Uncertainty principles compared for a Coulomb potential with a 1/r⁴ core in four dimensions

(a) A particle in four dimensions has H = −∇² + V with V = 9/r⁴ − 8/r (ħ²/2m = 1). E₀ is its lowest energy. Find which inequalities for the kinetic energy T bound E₀, and how well.
(b) E₀ is its lowest energy with angular momentum ℓ = 1. The rest is as in (a).
(c) E₀ is its lowest energy with angular momentum ℓ = 2. The rest is as in (a).

Bounds are rounded outwards (lower ones down, upper ones up). Gaps and percentages come from the rounded numbers as printed.

(a) The ground state has no node, so work among radial states. Here ∇²ψ = ψ″ + 3ψ′/r, with weight r³.

The radial field r^q has divergence (q + 3)r^(q − 1), so Cauchy–Schwarz gives 4T⟨r^(2q)⟩ ≥ (q + 3)²⟨r^(q − 1)⟩². The power means ⟨r^k⟩^(1/k) grow with k.

Hardy, q = −1. T ≥ ⟨1/r²⟩, so H ≥ U = −8/r + 1/r² + 9/r⁴, and
  r⁴(U + 33/10) = 33r⁴/10 − 8r³ + r² + 9 = (r − 7/4)²(33r²/10 + 71r/20 + 211/160) + 2(r − 1001/640)² + 14079/204800 ≥ 0
gives E₀ ≥ −33/10 = −3.3.

Coulomb, q = 0. With s = 1/⟨1/r⟩, T ≥ 9/(4s²), while ⟨1/r⟩ = 1/s and ⟨1/r⁴⟩ ≥ 1/s⁴. So ⟨H⟩ ≥ F = −8/s + 9/(4s²) + 9/s⁴, and
  s⁴(F + 73/25) = 73s⁴/25 − 8s³ + 9s²/4 + 9 = s(s − 15/8)²(73s/25 + 59/20) + (195/64)(s − 177/104)² + 9297/53248 ≥ 0
gives E₀ ≥ −73/25 = −2.92.

Heisenberg, q = 1. With s = √⟨r²⟩, T ≥ 4/s². But ⟨1/r⟩ ≥ 1/s points the wrong way for −8/r, so the minimum of −8/s + 4/s² + 9/s⁴, about −2.441, is not shown to be a bound.

Upper bound. The mean energy of any trial state is at least E₀. Take ψ = φ = r^(7/2) e^(−2r), so that ψ′/φ = 7/(2r) − 2. Averaging over the normalized φ², ⟨rⁿ⁺¹⟩/⟨rⁿ⟩ = (n + 11)/4, so ⟨1/r⁴⟩ = 16/315, ⟨1/r²⟩ = 8/45 and ⟨1/r⟩ = 2/5. Then
  kinetic = ⟨4 − 14/r + 49/(4r²)⟩ = 4 − 28/5 + 98/45 = 26/45
  potential = ⟨−8/r + 9/r⁴⟩ = −16/5 + 16/35 = −96/35
and E₀ ≤ 26/45 − 96/35 = −682/315 < −2.165.

So −2.920 ≤ E₀ ≤ −2.165, a gap of 52% of the zero-point energy (1.45). Numerically (uncertified) E₀ ≈ −2.1797. On the same scale the lower bounds −3.300 and −2.920 miss it by 77% and 51%, and the upper by 1.0%.

(b) Writing ψ = rYf(r), with Y a spherical harmonic, makes f a radial function in 6 dimensions, with ∇²f = f″ + 5f′/r and weight r⁵.

The radial field r^q has divergence (q + 5)r^(q − 1), so Cauchy–Schwarz gives 4T⟨r^(2q)⟩ ≥ (q + 5)²⟨r^(q − 1)⟩².

Hardy, q = −1. T ≥ 4⟨1/r²⟩, so H ≥ U = −8/r + 4/r² + 9/r⁴, and
  r⁴(U + 123/50) = 123r⁴/50 − 8r³ + 4r² + 9 = r(r − 2)²(123r/50 + 46/25) + (38/25)(r − 46/19)² + 43/475 ≥ 0
gives E₀ ≥ −123/50 = −2.46.

Coulomb, q = 0. With s = 1/⟨1/r⟩, T ≥ 25/(4s²), while ⟨1/r⟩ = 1/s and ⟨1/r⁴⟩ ≥ 1/s⁴. So ⟨H⟩ ≥ F = −8/s + 25/(4s²) + 9/s⁴, and
  s⁴(F + 2) = 2s⁴ − 8s³ + 25s²/4 + 9 = (s − 7/3)²(2s² + 4s/3 + 19/12) + 7s/54 + 41/108 ≥ 0
gives E₀ ≥ −2.

Heisenberg, q = 1. With s = √⟨r²⟩, T ≥ 9/s². But ⟨1/r⟩ ≥ 1/s points the wrong way for −8/r, so the minimum of −8/s + 9/s² + 9/s⁴, about −1.563, is not shown to be a bound. Numerically it lies above E₀.

Upper bound. Take f = φ = r^(5/2) e^(−7r/4), so that f′/φ = 5/(2r) − 7/4. Averaging over the normalized φ², ⟨rⁿ⁺¹⟩/⟨rⁿ⟩ = 2(n + 11)/7, so ⟨1/r⁴⟩ = 343/11520, ⟨1/r²⟩ = 49/360 and ⟨1/r⟩ = 7/20. Then
  kinetic = ⟨49/16 − 35/(4r) + 25/(4r²)⟩ = 49/16 − 49/16 + 245/288 = 245/288
  potential = ⟨−8/r + 9/r⁴⟩ = −14/5 + 343/1280 = −3241/1280
and E₀ ≤ 245/288 − 3241/1280 < −1.681.

So −2.000 ≤ E₀ ≤ −1.681, a gap of 19% of the binding energy. Numerically (uncertified) E₀ ≈ −1.6877. On the same scale the lower bounds −2.460 and −2.000 miss it by 46% and 19%, and the upper by 0.40%.

(c) Writing ψ = r²Yf(r), with Y a spherical harmonic, makes f a radial function in 8 dimensions, with ∇²f = f″ + 7f′/r and weight r⁷.

The radial field r^q has divergence (q + 7)r^(q − 1), so Cauchy–Schwarz gives 4T⟨r^(2q)⟩ ≥ (q + 7)²⟨r^(q − 1)⟩².

Hardy, q = −1. T ≥ 9⟨1/r²⟩, so H ≥ U = −8/r + 9/r² + 9/r⁴, and
  r⁴(U + 615/392) = 615r⁴/392 − 8r³ + 9r² + 9 = (r − 14/5)²(615r²/392 + 11r/14 + 11/10) + 47/125 ≥ 0
gives E₀ ≥ −615/392 > −1.5689.

Coulomb, q = 0. With s = 1/⟨1/r⟩, T ≥ 49/(4s²), while ⟨1/r⟩ = 1/s and ⟨1/r⁴⟩ ≥ 1/s⁴. So ⟨H⟩ ≥ F = −8/s + 49/(4s²) + 9/s⁴, and
  s⁴(F + 31/25) = 31s⁴/25 − 8s³ + 49s²/4 + 9 = s(s − 10/3)²(31s/25 + 4/15) + (1/4)(s − 6)² + s/27 ≥ 0
gives E₀ ≥ −31/25 = −1.24.

Heisenberg, q = 1. With s = √⟨r²⟩, T ≥ 16/s². But ⟨1/r⟩ ≥ 1/s points the wrong way for −8/r, so the minimum of −8/s + 16/s² + 9/s⁴, about −0.9690, is not shown to be a bound. Numerically it lies above E₀.

Upper bound. Take f = φ = r^(5/4) e^(−5r/4), so that f′/φ = 5/(4r) − 5/4. Averaging over the normalized φ², ⟨rⁿ⁺¹⟩/⟨rⁿ⟩ = (2n + 21)/5, so ⟨1/r⁴⟩ = 125/12597, ⟨1/r²⟩ = 25/323 and ⟨1/r⟩ = 5/19. Then
  kinetic = ⟨25/16 − 25/(8r) + 25/(16r²)⟩ = 25/16 − 125/152 + 625/5168 = 2225/2584
  potential = ⟨−8/r + 9/r⁴⟩ = −40/19 + 375/4199 = −8465/4199
and E₀ ≤ 2225/2584 − 8465/4199 < −1.1548.

So −1.2400 ≤ E₀ ≤ −1.1548, a gap of 7.4% of the binding energy. Numerically (uncertified) E₀ ≈ −1.15643. On the same scale the lower bounds −1.5689 and −1.2400 miss it by 36% and 7.2%, and the upper by 0.14%.